Two qubits with XY exchange, and two modes with longitudinal and transverse coupling

With Pauli matrices X, Y, Z and untruncated oscillators a and b, in units of a's quantum,
H = 0.5(Z₁ + Z₂) − 0.5(X₁X₂ + Y₁Y₂) + a†a + 1.5b†b + 0.6Z₁(a + a†) + 0.4X₂(b + b†).
Bound the ground energy E from below, by sums of squares and by constraints on the ground state's moments.

Bounds are rounded outwards (lower ones down, upper ones up). Gaps and percentages come from the printed numbers, unless stated otherwise.

H is real and commutes with Z₁Z₂(−1)^(b†b). A Ritz state with up to 8 quanta gives E ≤ −1.43329084, which is S ≈ 0.433 below the uncoupled level at −1.000. Dropping the squares A†A with A = 0.6Z₁ + a and 1.5A†A with A = (4/15)X₂ + b leaves −7/15 + 0.5(Z₁ + Z₂) − 0.5(X₁X₂ + Y₁Y₂), so E ≥ −1.4667, a gap of 0.077 S.

Any other squares A†A may be dropped too, if what remains acts on the qubits alone. Letting A combine a, a†, b, b† and qubit operators of the same symmetry gives −1.4384, closing 85% of that gap. Further terms in A, the best pair first, with the runners-up in brackets:
iY₁Z₂b and iY₁Z₂b†: −1.4351, 95% closed (in their place, the pair with iY₁Z₂a would reach about −1.4351 and that with iY₁b −1.4352).
X₁b and X₁b†: −1.43394, 98% closed (in their place, the pair with iY₁b would reach about −1.43398 and that with Z₁Z₂b −1.43443).
Z₁a and Z₁a†: −1.43352, 99% closed (in their place, the pair with Z₁Z₂a would reach about −1.43371 and that with X₁X₂a −1.43383).

Pruned and rounded, such a certificate is H = R + Σ Qᵢⱼvᵢ†vⱼ, with Q positive semidefinite and given by its lower triangle:
v = (1, Z₁, iY₁X₂, Y₁Y₂, a, Z₁a, X₁b, iY₁Z₂b, iY₁Z₂b†),
Q = [0.427; 0.25, 0.442; −0.247, −0.25, 0.247; −0.25, −0.232, 0.25, 0.313; 0, 0.3, 0, 0, 0.5; 0.3, 0, 0, 0, 0, 0.5; 0, 0, 0, 0, 0, 0, 0.001; 0.053, −0.055, −0.053, −0.348, 0, 0, 0, 1.487; 0.053, 0.055, −0.053, −0.052, 0, 0, 0, 0, 0.012].
Expanding reproduces H's terms with oscillators, here up to adjoints:
Z₁a: 0.3 + 0.3 = 0.6
X₂b: 0.348 + 0.052 = 0.4
a†a: 0.5 + 0.5 = 1
b†b: 0.001 + 1.487 + 0.012 = 1.5
iY₂b: 0.053 − 0.053 = 0
X₁Z₂b: −0.055 + 0.055 = 0
iY₁Z₂b: 0.053 − 0.053 = 0
What remains is R = −1.441, so E ≥ −1.441. This short version closes 77% of the first gap.

Allowing every A that is linear in the oscillators is the same as minimizing ⟨H⟩ over moments of degree 2 with all ⟨A†A⟩ ≥ 0, and gives −1.433385. An eigenstate also has ⟨[H, O]⟩ = 0, which that optimum violates. Of the most violated cases, these four gain most, with shares from unrounded bounds:
[H, X₁X₂a] = 0.6iY₁X₂ − X₁X₂a + i(X₁Y₂a + Y₁X₂a) + 1.2i(Y₁X₂a² + Y₁X₂a†a) has the mean −0.0034. Imposed alone, it closes 2.9% of what is left.
[H, Y₁Y₂a] = −0.6iX₁Y₂ − i(X₁Y₂a + Y₁X₂a) − Y₁Y₂a − 1.2i(X₁Y₂a² + X₁Y₂a†a) + 0.8i(Y₁Z₂ab + Y₁Z₂b†a) has the mean 0.0034. Imposed alone, it closes 2.8% of what is left.
[H, iY₁X₂a] = 0.6X₁X₂ + Z₁a − Z₂a + X₁X₂a − Y₁Y₂a − iY₁X₂a + 1.2(X₁X₂a² + X₁X₂a†a) has the mean 0.0036. Imposed alone, it closes 1.1% of what is left.
[H, iX₁Y₂a] = −0.6Y₁Y₂ − Z₁a + Z₂a + X₁X₂a − Y₁Y₂a − iX₁Y₂a − 1.2(Y₁Y₂a² + Y₁Y₂a†a) − 0.8(X₁Z₂ab + X₁Z₂b†a) has the mean 0.0033. Imposed alone, it closes under 1% of what is left.
A ground state has ⟨O†[H, O]⟩ ≥ 0 as well, since O cannot lower its energy. The cases that limit the fourth moments are
O = a²: ⟨1.2Z₁a†²a + 2a†²a²⟩ ≤ 0.
O = ab: ⟨0.4X₂a†b†a + 0.6Z₁a†b†b + 2.5a†b†ab⟩ ≤ 0.
O = b²: ⟨0.8X₂b†²b + 3b†²b²⟩ ≤ 0.

In the table O runs over the products whose commutator fits the degree, and ⟨Oᵢ†[H, Oⱼ]⟩ is a positive matrix.
constraints | moments | lower bound | gap/S | time
degree 2: squares | 65 | −1.433385 | 2.2e-4 | 20 ms
and [H, O] | 65 | −1.433334 | 1.0e-4 | 20 ms
and O†[H, O] | 65 | −1.433331 | 9.3e-5 | 50 ms
degree 4: squares alone | 291 | −1.433385 | 2.2e-4 | 0.1 s
and O†[H, O] for O = a², ab, b² | 291 | −1.4332925 | 3.8e-6 | 0.1 s
and [H, O] | 291 | −1.43329128 | 1.0e-6 | 0.2 s
and O†[H, O] | 291 | −1.43329086 | 4.6e-8 | 0.8 s
Squares of degree 4 alone gain nothing, as their quartic terms cannot cancel. The solver's residuals are bounded with the ground state's ‖aᵏψ‖ ≤ 0.6ᵏ and ‖bᵏψ‖ ≤ (4/15)ᵏ, which follow from taking those powers for O. Maximizing ⟨H⟩ under the last row's constraints gives E ≤ −1.4332908 with no trial state.

With ⟨H⟩ held below the Ritz bound, the sixth row encloses these moments of the equal mixture of ground states:
moment | first row's optimum (uncertified) | proved
⟨Z₁⟩ | −0.994 | [−0.9941, −0.9940]
⟨Z₂⟩ | −0.935 | [−0.9351, −0.9350]
⟨X₁X₂⟩ | 0.033 | [0.0328, 0.0330]
⟨Y₁Y₂⟩ | 0.005 | [0.0040, 0.0041]
⟨Z₁a⟩ | −0.595 | [−0.5949, −0.5948]
⟨X₂b⟩ | −0.187 | [−0.1864, −0.1863]
⟨a²⟩ | 0.357 | [0.3569, 0.3570]
⟨a†a⟩ | 0.356 | [0.3561, 0.3562]
⟨b†b⟩ | 0.038 | [0.0376, 0.0377]